# Ruling out fractional charges with products of consecutive integers: 10 electrons in 9 orbitals of formamidine with its H4–N1–C–N3 dihedral at 120°

Formamidine (CH₄N₂, SMILES NC=N, with its heavy atoms numbered from the left), turned about its N1–C bond so that the dihedral H4–N1–C–N3 is 120° (from 8°). Bond lengths in Å: N1–C 1.36; C–N3 1.26; N1–H4 1.01; N1–H5 1.00. We keep 10 electrons in 9 atom-centred combinations of RHF/6-31G* orbitals, and freeze the other 14. They are 1 = sp(N1→C), 2 = sp(C→N1), 3 = sp(N1→H5), 4 = s(H5), 5 = sp(N1→H4), 6 = s(H4), 7 = p(N1), 8 = p(C), 9 = p(N3). Only h_pp and the Coulomb integrals (pp|qq) are kept, with the mean field of the other repulsion integrals included in h.

H = Σ h_pq E_pq + ½ Σ (pq|rs) (E_pq E_rs − δ_qr E_ps), where E_pq = a†_p↑ a_q↑ + a†_p↓ a_q↓. It is defined by these rounded integrals, in units of 5 millihartree, with h_pq = h_qp and (pq|rs) = (qp|rs) = (rs|pq). Any others are zero.
h11 = −1127, h22 = −828, h33 = −1106, h44 = −696, h55 = −1105, h66 = −691, h77 = −998, h88 = −705, h99 = −536
(11|11) = 193, (11|22) = 112, (11|33) = 147, (11|44) = 79, (11|55) = 148, (11|66) = 79, (11|77) = 135, (11|88) = 81, (11|99) = 50, (22|22) = 164, (22|33) = 82, (22|44) = 55, (22|55) = 82, (22|66) = 55, (22|77) = 83, (22|88) = 124, (22|99) = 69, (33|33) = 191, (33|44) = 107, (33|55) = 148, (33|66) = 79, (33|77) = 135, (33|88) = 64, (33|99) = 43, (44|44) = 160, (44|55) = 80, (44|66) = 54, (44|77) = 79, (44|88) = 47, (44|99) = 37, (55|55) = 191, (55|66) = 107, (55|77) = 135, (55|88) = 64, (55|99) = 41, (66|66) = 160, (66|77) = 79, (66|88) = 47, (66|99) = 33, (77|77) = 132, (77|88) = 65, (77|99) = 43, (88|88) = 126, (88|99) = 73, (99|99) = 143

Proved bounds with decimals are rounded down, and the gaps between bounds come from the printed numbers. Means, estimates and other approximate numbers below are rounded one at a time, so a list of them can miss its exact total in the last digit, and one that shows as zero may just be small. The bounds and gains that are used to compare choices come from unrounded coefficients, so a proof with rounded ones can differ from them. Choices that are combined are tuned again together, so their gains do not simply add.

With no hopping, H depends only on the occupations n_p, which are 0, 1 or 2 and add up to 10:
H = Σ h_pp n_p + ½ Σ (pp|pp) n_p (n_p − 1) + Σ_{p<q} (pp|qq) n_p n_q.
Its lowest value E belongs to the best way of assigning whole electrons to the atoms' orbitals. Finding that is hard in general, and a lower bound that is to stay tight as a real molecule's bonds are pulled apart has to solve a problem of this type. The aim is to prove which assignment is best without listing them all.

## Letting the occupations be any real numbers

Eliminate n9 with the total, and complete the square in each of the others. The weights are all positive, and the constant that is left gives E ≥ −5001.89. All the squares vanish when every orbital has the same potential, as in electronegativity equalization, which happens at
n ≈ (1.34, 0.42, 1.47, 0.62, 1.44, 0.64, 1.60, 1.26, 1.22).

## A good assignment

Rounding these so as to keep their total gives the occupations 102111211, with the energy −4937. Now try moving one electron at a time.
From 102111211, the best moves change the energy by −26 for 3 → 2, −29 for 4 → 2, −29 for 4 → 8 and −24 for 7 → 2. Take 4 → 2.
From 112011211, the best moves change the energy by 0 for 2 → 8, 3 for 3 → 4, 5 for 7 → 4 and 15 for 7 → 5. None of them lowers it, so E ≤ −4966.

## Using that they are integers

Any sum q of occupations, with signs, is an integer, so (q − k)(q − k − 1) ≥ 0 for every integer k. Products of any two of the n_p and 2 − n_p are nonnegative too. We may subtract positive multiples of these from H, so long as its quadratic part stays positive, and complete the squares again. A product can help only if it is negative where the bound is now reached. And if the proof is to be exact, the product must be zero for the best assignment.

So in each round we use the unrounded occupations to evaluate (q − k)(q − k − 1) for every short sum q, with the k that makes it lowest, and every product of two of the n_p and 2 − n_p. Each table below has up to ten of the negative ones, picked to favour those that are short, strongly negative, and zero for our assignment. Rounding their tuned multiples can make the quadratic part negative, so we try five choices of safety margin and number of decimals, and keep the first whose bound rounds up to the highest integer.

## Round 1

With sums of up to four occupations, there are 1578 products to choose from.

| product | its value there | gain, if it alone is added (computed) |
| --- | --- | --- |
| (n1 − 1)(n1 − 2) | −0.22 | 2.5 |
| (n3 − 1)(n3 − 2) | −0.25 | 4.7 |
| (n5 − 1)(n5 − 2) | −0.25 | 4.2 |
| (n7 − 1)(n7 − 2) | −0.24 | 1.5 |
| (n8 − 1)(n8 − 2) | −0.19 | 1.0 |
| (n9 − 1)(n9 − 2) | −0.17 | 2.5 |
| n2 (n2 − 1) | −0.24 | 2.9 |
| n4 (n4 − 1) | −0.24 | 7.5 |
| n6 (n6 − 1) | −0.23 | 6.9 |
| (n8 + n9 − 2)(n8 + n9 − 3) | −0.25 | 3.9 |

Each of these is zero for 112011211.

Tuning all the multiples together, and leaving out those that add little, subtract
15(n1 − 1)(n1 − 2) + 10.5(n3 − 1)(n3 − 2) + 9.5(n5 − 1)(n5 − 2) + 4.9(n7 − 1)(n7 − 2) + 13.1(n9 − 1)(n9 − 2) + 10.5 n2 (n2 − 1) + 37 n4 (n4 − 1) + 35.5 n6 (n6 − 1)
Completing the squares exactly then gives E ≥ −4973.88.

## Round 2

With the best multiples the quadratic part becomes flat in some directions, so the bound is now reached on a whole line or plane, and what matters is a product's mean over a distribution there. The distribution that the products so far can't rule out has means and variances of about
(1.54, 0.15, 1.10, 0.96, 1.22, 0.83, 1.75, 1.45, 1.00) and (0.25, 0.12, 0.09, 0.04, 0.17, 0.14, 0.19, 0.06, 0.00).

| product | its mean there | gain, if it alone is added (computed) |
| --- | --- | --- |
| (n8 − 1)(n8 − 2) | −0.19 | 0.4 |
| (n1 + n2 − 1)(n1 + n2 − 2) | −0.19 | 0.6 |
| (n1 + n7 − 3)(n1 + n7 − 4) | −0.20 | 0.4 |
| (n2 + n8 − 1)(n2 + n8 − 2) | −0.23 | 3.6 |
| (n2 − n7 + 2)(n2 − n7 + 1) | −0.23 | 0.4 |
| (n3 + n5 − 2)(n3 + n5 − 3) | −0.21 | 0.5 |
| (n5 + n8 − 2)(n5 + n8 − 3) | −0.19 | 0.1 |
| (n5 − n7 + 1)(n5 − n7) | −0.25 | 0.0 |
| (n6 + n7 − 2)(n6 + n7 − 3) | −0.24 | 0.0 |
| (n8 + n9 − 2)(n8 + n9 − 3) | −0.20 | 0.5 |

Each of these is zero for 112011211.

Tuning all the multiples together, and leaving out those that add little, subtract in all
7.8(n1 − 1)(n1 − 2) + 7.5(n3 − 1)(n3 − 2) + 7.7(n5 − 1)(n5 − 2) + 7.6(n7 − 1)(n7 − 2) + 6.4(n9 − 1)(n9 − 2) + 13.5 n2 (n2 − 1) + 40.4 n4 (n4 − 1) + 38 n6 (n6 − 1) + 20.2(n2 + n8 − 1)(n2 + n8 − 2)
Completing the squares exactly then gives E ≥ −4970.31.

## Round 3

With the best multiples the quadratic part becomes flat in some directions, so the bound is now reached on a whole line or plane, and what matters is a product's mean over a distribution there. The distribution that the products so far can't rule out has means and variances of about
(1.08, 0.65, 1.36, 0.72, 1.27, 0.78, 1.88, 1.26, 1.00) and (0.07, 0.23, 0.23, 0.20, 0.20, 0.17, 0.10, 0.04, 0.00).

| product | its mean there | gain, if it alone is added (computed) |
| --- | --- | --- |
| (n8 − 1)(n8 − 2) | −0.15 | 0.3 |
| (n1 + n2 − 1)(n1 + n2 − 2) | −0.15 | 0.2 |
| (n3 − n6)(n3 − n6 − 1) | −0.19 | 0.5 |
| (n4 + n6 − 1)(n4 + n6 − 2) | −0.23 | 0.7 |
| (n4 − n5 + 1)(n4 − n5) | −0.19 | 0.3 |
| (n7 − n8)(n7 − n8 − 1) | −0.17 | 0.0 |
| (n8 − n9)(n8 − n9 − 1) | −0.17 | 0.2 |
| (n3 + n5 + n7 − 4)(n3 + n5 + n7 − 5) | −0.22 | 0.1 |
| (n4 + n6 + n9 − 2)(n4 + n6 + n9 − 3) | −0.22 | 0.4 |
| (n4 + n6 − n9)(n4 + n6 − n9 − 1) | −0.24 | 0.6 |

Each of these is zero for 112011211.

Tuning all the multiples together, and leaving out those that add little, subtract in all
5.7(n1 − 1)(n1 − 2) + 9.4(n3 − 1)(n3 − 2) + 9.7(n5 − 1)(n5 − 2) + 7.2(n7 − 1)(n7 − 2) + 10.6(n9 − 1)(n9 − 2) + 11.7 n2 (n2 − 1) + 37.8 n4 (n4 − 1) + 35.7 n6 (n6 − 1) + 21.3(n2 + n8 − 1)(n2 + n8 − 2) + 4.8(n8 − 1)(n8 − 2) + 5.9(n4 + n6 − 1)(n4 + n6 − 2)
Completing the squares exactly then gives E ≥ −4968.76.

## Round 4

With the best multiples the quadratic part becomes flat in some directions, so the bound is now reached on a whole line or plane, and what matters is a product's mean over a distribution there. The distribution that the products so far can't rule out has means and variances of about
(1.15, 0.80, 1.43, 0.68, 1.01, 1.00, 1.92, 1.00, 1.00) and (0.13, 0.16, 0.25, 0.22, 0.01, 0.00, 0.08, 0.00, 0.00).

| product | its mean there | gain, if it alone is added (computed) |
| --- | --- | --- |
| (n1 + n3 − 2)(n1 + n3 − 3) | −0.21 | 0.1 |
| (n1 − n4)(n1 − n4 − 1) | −0.24 | 0.1 |
| (n2 + n4 − 1)(n2 + n4 − 2) | −0.24 | 0.1 |
| (n2 − n3 + 1)(n2 − n3) | −0.22 | 0.0 |
| (n1 + n3 + n9 − 3)(n1 + n3 + n9 − 4) | −0.22 | 0.1 |
| (n2 + n4 + n6 − 2)(n2 + n4 + n6 − 3) | −0.24 | 0.1 |
| (n2 + n4 + n8 − 2)(n2 + n4 + n8 − 3) | −0.24 | 0.2 |
| (n2 + n4 + n9 − 2)(n2 + n4 + n9 − 3) | −0.24 | 0.1 |
| (n2 + n4 − n5)(n2 + n4 − n5 − 1) | −0.24 | 0.1 |
| (n2 + n4 − n8)(n2 + n4 − n8 − 1) | −0.25 | 0.0 |

Each of these is zero for 112011211.

Tuning all the multiples together, and leaving out those that add little, subtract in all
5.5(n1 − 1)(n1 − 2) + 10.7(n3 − 1)(n3 − 2) + 9(n5 − 1)(n5 − 2) + 7(n7 − 1)(n7 − 2) + 9.7(n9 − 1)(n9 − 2) + 11.7 n2 (n2 − 1) + 34.4 n4 (n4 − 1) + 34.3 n6 (n6 − 1) + 19.6(n2 + n8 − 1)(n2 + n8 − 2) + 4.7(n8 − 1)(n8 − 2) + 8(n4 + n6 − 1)(n4 + n6 − 2) + 2.6(n2 + n4 + n8 − 2)(n2 + n4 + n8 − 3)
Completing the squares exactly then gives E ≥ −4968.57.

Before leaving any out or rounding, this round's tuning reached about −4968.31 (computed, not proved). We allow at most four rounds, so we stop here.

## Result

Every assignment has an integer energy, so the bound can be rounded up. That proves that −4968 ≤ E ≤ −4966 for this Hamiltonian, which leaves open whether 112011211 is the best assignment.